Lowest level of a dodecomino with repulsive, free and hard walls

A B · · · ·
C D E F · ·
G H I J K L

In the union of these 12 unit squares, a particle has the energy ∫|∇ψ|² + ∮αψ², so that ∂ψ/∂n + αψ = 0 on the boundary. Here α = ∞ (hard, ψ = 0) along the bottom of GHIJKL; α = 0 (free, or Neumann) along the right of B and the top of KL; and α = 0.5 on every other wall. Bound the lowest eigenvalue λ, in the continuum. Which shared edges matter most to the lower bound?

Bounds are rounded outwards (lower ones down, upper ones up). Gaps and losses come from the printed bounds.

Along a straight run of squares, the energy per unit probability is at least the lowest level of an interval with the same length and end coefficients.

direction | runs | length | α at the ends | level ≥
along x | AB | 2 | 0, 0.5 | 0.1850
along x | CDEF | 4 | 0.5, 0.5 | 0.1850
along x | GHIJKL | 6 | 0.5, 0.5 | 0.1085
along y | ACG, BDH | 3 | 0.5, ∞ | 0.5254
along y | EI, FJ | 2 | 0.5, ∞ | 1.0289
along y | K, L | 1 | 0, ∞ | 2.4674

No square's two runs are cheaper than G's, so slicing gives λ ≥ 0.6339.

From above, try a piecewise bilinear ψ with these corner values:

13 17 18  ·  ·  ·  ·
15 20 17  8  5  ·  ·
10 13 12  8  4  1  0
 0  0  0  0  0  0  0

Summed over A to L, ∫|∇ψ|² = (160 + 28 + 316 + 244 + 316 + 76 + 816 + 940 + 640 + 256 + 60 + 4)/6 = 1928/3 and ∫ψ² = (9586 + 11674 + 7726 + 8770 + 4708 + 1444 + 1596 + 1876 + 1216 + 448 + 84 + 4)/36 = 12283/9. The integral of ψ² is 1147 where α = 0.5. So λ ≤ 21891/24566 ≤ 0.8912.

Hersch's method gives each shared edge its own number p, and adds p∫ψ² over that edge to the energy on one side and −p∫ψ² on the other, which changes nothing in total. Each square then separates into intervals with these Robin coefficients at their ends (α at walls), and λ is at least the lowest square's level. The table gives each interval's two coefficients and its ground state, with rounded constants and coordinates measured within the square, and adds up the exact levels, each rounded down.

square | x ends: ground state | y ends: ground state | level ≥
A | (0.5, −0.123): cos(0.529x − 0.76) | (0.11, 0.5): cos(0.741y − 0.15) | 0.2796 + 0.5490 = 0.8286
B | (0.123, 0): cos(0.344(1−x)) | (0.268, 0.5): cos(0.843y − 0.31) | 0.1181 + 0.7107 = 0.8288
C | (0.5, −0.096): cos(0.559x − 0.73) | (0.852, −0.11): cos(0.718y − 0.87) | 0.3129 + 0.5160 = 0.8289
D | (0.096, 0.533): cos(0.747x − 0.13) | (0.802, −0.268): sin(0.520y + 0.57) | 0.5584 + 0.2700 = 0.8284
E | (−0.533, 0.517): cosh(0.541(1−x) + 1.9) | (0.753, 0.5): cos(1.06y − 0.62) | −0.2931 + 1.1217 = 0.8286
F | (−0.517, 0.5): cosh(0.526(1−x) + 1.8) | (0.733, 0.5): cos(1.05y − 0.61) | −0.2771 + 1.1069 = 0.8298
G | (0.5, −0.024): cos(0.632x − 0.67) | (∞, −0.852): sin(0.657y) | 0.3989 + 0.4310 = 0.8299
H | (0.024, 0.254): cos(0.510x − 0.047) | (∞, −0.802): sin(0.756y) | 0.2596 + 0.5710 = 0.8306
I | (−0.254, 0.521): cos(0.352x + 0.63) | (∞, −0.753): sin(0.840y) | 0.1235 + 0.7054 = 0.8289
J | (−0.521, 1.273): sin(0.266(1−x) + 0.21) | (∞, −0.733): sin(0.872y) | 0.0709 + 0.7595 = 0.8304
K | (−1.273, 1.196): cosh(1.28(1−x) + 1.7) | (∞, 0): sin(πy/2) | −1.6376 + 2.4674 = 0.8298
L | (−1.196, 0.5): cosh(1.28(1−x) + 0.41) | (∞, 0): sin(πy/2) | −1.6382 + 2.4674 = 0.8292

Hence λ ≥ 0.8284, set by D. Subdividing tightens this. Each row below uses the optimal p on its grid for the lower bound, and Rayleigh–Ritz with piecewise biquadratic functions for the upper one. Graded parts grow as 1:3:5:… from both ends.

parts per side | numbers p | functions | lower | upper | gap/upper | time
1 | 15 | 54 | 0.8289 | 0.8397 | 1.3% | 5 ms
2 equal | 78 | 204 | 0.8331 | 0.8381 | 0.60% | 10 ms
4 graded | 348 | 792 | 0.8358 | 0.8373 | 0.18% | 20 ms
8 graded | 1464 | 3120 | 0.83669 | 0.83706 | 0.044% | 80 ms
16 graded | 6000 | 12384 | 0.836938 | 0.837031 | 0.011% | 0.4 s

The undivided squares give 0.8289 with optimal p. Here one edge at a time is held at p = 0, a plain Neumann cut, and the others are re-optimized.

edge | size of its best p | λ ≥ | loss
C–G | 0.85 | 0.7266 | 0.1023
D–H | 0.80 | 0.7515 | 0.0774
D–E | 0.53 | 0.7518 | 0.0771
B–D | 0.27 | 0.7749 | 0.0540
E–I | 0.75 | 0.7839 | 0.0450
E–F | 0.52 | 0.8038 | 0.0251
F–J | 0.73 | 0.8072 | 0.0217
A–B | 0.12 | 0.8195 | 0.0094
J–K | 1.27 | 0.8220 | 0.0069
A–C | 0.11 | 0.8231 | 0.0058
I–J | 0.52 | 0.8246 | 0.0043
C–D | 0.10 | 0.8259 | 0.0030
H–I | 0.25 | 0.8267 | 0.0022
K–L | 1.20 | 0.8284 | 0.0005

No other edge costs more than the last row. The largest p, 1.27 at J–K, isn't the most needed: its two squares hold 0.9% of the best trial state, and those of C–G hold 19%.